The order of the low levels of BHeH⁶⁺ (line with spacings R and 3R/2, R = 1 bohr)

Two electrons move in the continuum around fixed nuclei: H, He and B lie on a line in that order, with spacings R and 3R/2, where R = 1. In atomic units Ĥ = h₁ + h₂ + 1/r₁₂, with h = −∇²/2 − 1/r_H − 2/r_He − 5/r_B. Energies omit the nuclear repulsion, 2/1 + 10/1.5 + 5/2.5 ≈ 10.667. The point group is C∞v, of whose rotations about the z axis only multiples of 45° are used to sort the states. Levels are numbered 1¹Σ⁺, 2¹Σ⁺, … in each sector. How much of their order can be proved?

Bounds are rounded outwards (lower ones down, upper ones up). Gaps come from the printed numbers.

The states of h below −1.48 are counted by the eigenvalues above 1 of its Birman–Schwinger kernel. Expanding that in 1950 Sturmians, with a bound on the rest, shows that eigenvalue number 31 is at most 0.98, so there are only 30: 10×σ + 6×π + 3×δ + φ. Gaussian orbitals |i⟩ approximate those, and 4×σ + 2×π more allow for correlation. Bounds on their residuals prove h ≥ Σ eᵢ|i⟩⟨i| − 1.48(1 − P), where P projects on all 38. These are the main ones used below, with their radius about the centre of charge, their mean inverse distance from each kind of centre (which shows where they sit) and their e:

orbital | √⟨r²⟩ | ⟨1/r_H⟩ | ⟨1/r_He⟩ | ⟨1/r_B⟩ | e
1σ | 0.763 | 0.40 | 0.67 | 5.00 | −14.245
2σ | 0.961 | 0.84 | 1.99 | 0.88 | −6.405
1π | 1.17 | 0.42 | 0.67 | 1.26 | −4.789
3σ | 1.25 | 0.93 | 1.21 | 1.08 | −4.509
4σ | 1.6 | 0.33 | 0.49 | 1.31 | −4.399
2π | 1.6 | 0.62 | 0.84 | 0.69 | −3.290
5σ | 2.0 | 0.92 | 0.99 | 0.55 | −3.202
1δ | 1.9 | 0.40 | 0.54 | 0.64 | −2.722
6σ | 2.1 | 0.82 | 0.66 | 0.67 | −2.602

Without repulsion a configuration has its bare energy, the sum of its e. A state with an electron outside P is only known to lie above −14.245 − 1.48 = −15.725, a ceiling on every bound from these orbitals. Bazley's projection restores part of the repulsion: by Cauchy–Schwarz, 1/r₁₂ is at least the operator that is (Q r₁₂ Q)⁻¹ on a set Q of configurations and 0 elsewhere, so that replacement lowers every level. Here Q holds all 1444 products, and the true Ĥ in the same space gives upper bounds (23 s). Each gap is relative to the level's distance below the one-electron ion at −14.238.

level | leading configuration (uncertified) | its bare energy | lower | upper | gap
1¹Σ⁺ | (1σ)² 98% | −14.245 − 14.245 = −28.490 | −25.808 | −25.494 | 2.8%
1³Σ⁺ | 1σ 2σ 98% | −14.245 − 6.405 = −20.650 | −19.887 | −19.872 | 0.27%
2¹Σ⁺ | 1σ 2σ 97% | −14.245 − 6.405 = −20.650 | −19.852 | −19.828 | 0.43%
1³Π | 1σ 1π 96% | −14.245 − 4.789 = −19.034 | −17.993 | −17.960 | 0.89%
1¹Π | 1σ 1π 92% | −14.245 − 4.789 = −19.034 | −17.919 | −17.859 | 1.7%
2³Σ⁺ | 1σ 3σ 88% | −14.245 − 4.509 = −18.754 | −17.917 | −17.888 | 0.79%
3¹Σ⁺ | 1σ 3σ 88% | −14.245 − 4.509 = −18.754 | −17.820 | −17.752 | 1.9%
3³Σ⁺ | 1σ 4σ 90% | −14.245 − 4.399 = −18.644 | −17.660 | −17.623 | 1.1%
4¹Σ⁺ | 1σ 4σ 91% | −14.245 − 4.399 = −18.644 | −17.563 | −17.478 | 2.6%
4³Σ⁺ | 1σ 5σ 94% | −14.245 − 3.202 = −17.447 | −16.911 | −16.885 | 0.98%
2³Π | 1σ 2π 94% | −14.245 − 3.290 = −17.535 | −16.901 | −16.872 | 1.1%
5¹Σ⁺ | 1σ 5σ 91% | −14.245 − 3.202 = −17.447 | −16.899 | −16.865 | 1.3%
2¹Π | 1σ 2π 90% | −14.245 − 3.290 = −17.535 | −16.878 | −16.835 | 1.7%
1³Δ | 1σ 1δ 95% | −14.245 − 2.722 = −16.967 | −16.397 | −16.357 | 1.9%
1¹Δ | 1σ 1δ 95% | −14.245 − 2.722 = −16.967 | −16.396 | −16.355 | 1.9%
5³Σ⁺ | 1σ 6σ 93% | −14.245 − 2.602 = −16.847 | −16.302 | −16.261 | 2.0%

The same calculation puts every other level at −16.253 or above, so exactly 5·1 + 3·2 + 5·3 + 3·6 = 44 states lie lower, counting each level's spin and spatial degeneracy. The proved order is 1¹Σ⁺ < 1³Σ⁺ < 2¹Σ⁺ < 1³Π < {1¹Π, 2³Σ⁺} < 3¹Σ⁺ < 3³Σ⁺ < 4¹Σ⁺ < {4³Σ⁺, 2³Π, 5¹Σ⁺, 2¹Π} < {1³Δ, 1¹Δ} < 5³Σ⁺, with chains of overlapping enclosures in braces. Within braces, 4³Σ⁺ lies below 2¹Π. Repulsion puts 4³Σ⁺ below 2¹Π, although 1σ 5σ starts 0.088 above 1σ 2π.

Separate Temple–Lehmann bounds with correlated Gaussians narrow 1¹Σ⁺ to [−25.5102180, −25.5101999], 1³Σ⁺ to [−19.873596, −19.873460], 2¹Σ⁺ to [−19.83029, −19.82983] and 1³Π to [−17.965495, −17.964691].

Where one configuration makes up at least half of both a triplet and a singlet of the same symmetry, the best of these enclosures test Hund's rule. The means are those of the pure configuration in each spin:

configuration | levels | ⟨r₁₂⟩ | ⟨1/r₁₂⟩ | singlet − triplet | lower level
1σ 2σ | 1³Σ⁺, 2¹Σ⁺ | 1.43, 1.41 | 0.806, 0.878 | [0.043170, 0.043766] | triplet
1σ 1π | 1³Π, 1¹Π | 1.06, 1.01 | 1.14, 1.31 | [0.045691, 0.106495] | triplet
1σ 3σ | 2³Σ⁺, 3¹Σ⁺ | 1.48, 1.44 | 0.915, 1.08 | [0.068, 0.165] | triplet
1σ 4σ | 3³Σ⁺, 4¹Σ⁺ | 1.15, 1.11 | 1.04, 1.26 | [0.060, 0.182] | triplet
1σ 5σ | 4³Σ⁺, 5¹Σ⁺ | 2.24, 2.24 | 0.546, 0.558 | [−0.014, 0.046] | undecided
1σ 2π | 2³Π, 2¹Π | 1.82, 1.82 | 0.667, 0.703 | [−0.006, 0.066] | undecided
1σ 1δ | 1³Δ, 1¹Δ | 1.82, 1.82 | 0.636, 0.640 | [−0.039, 0.042] | undecided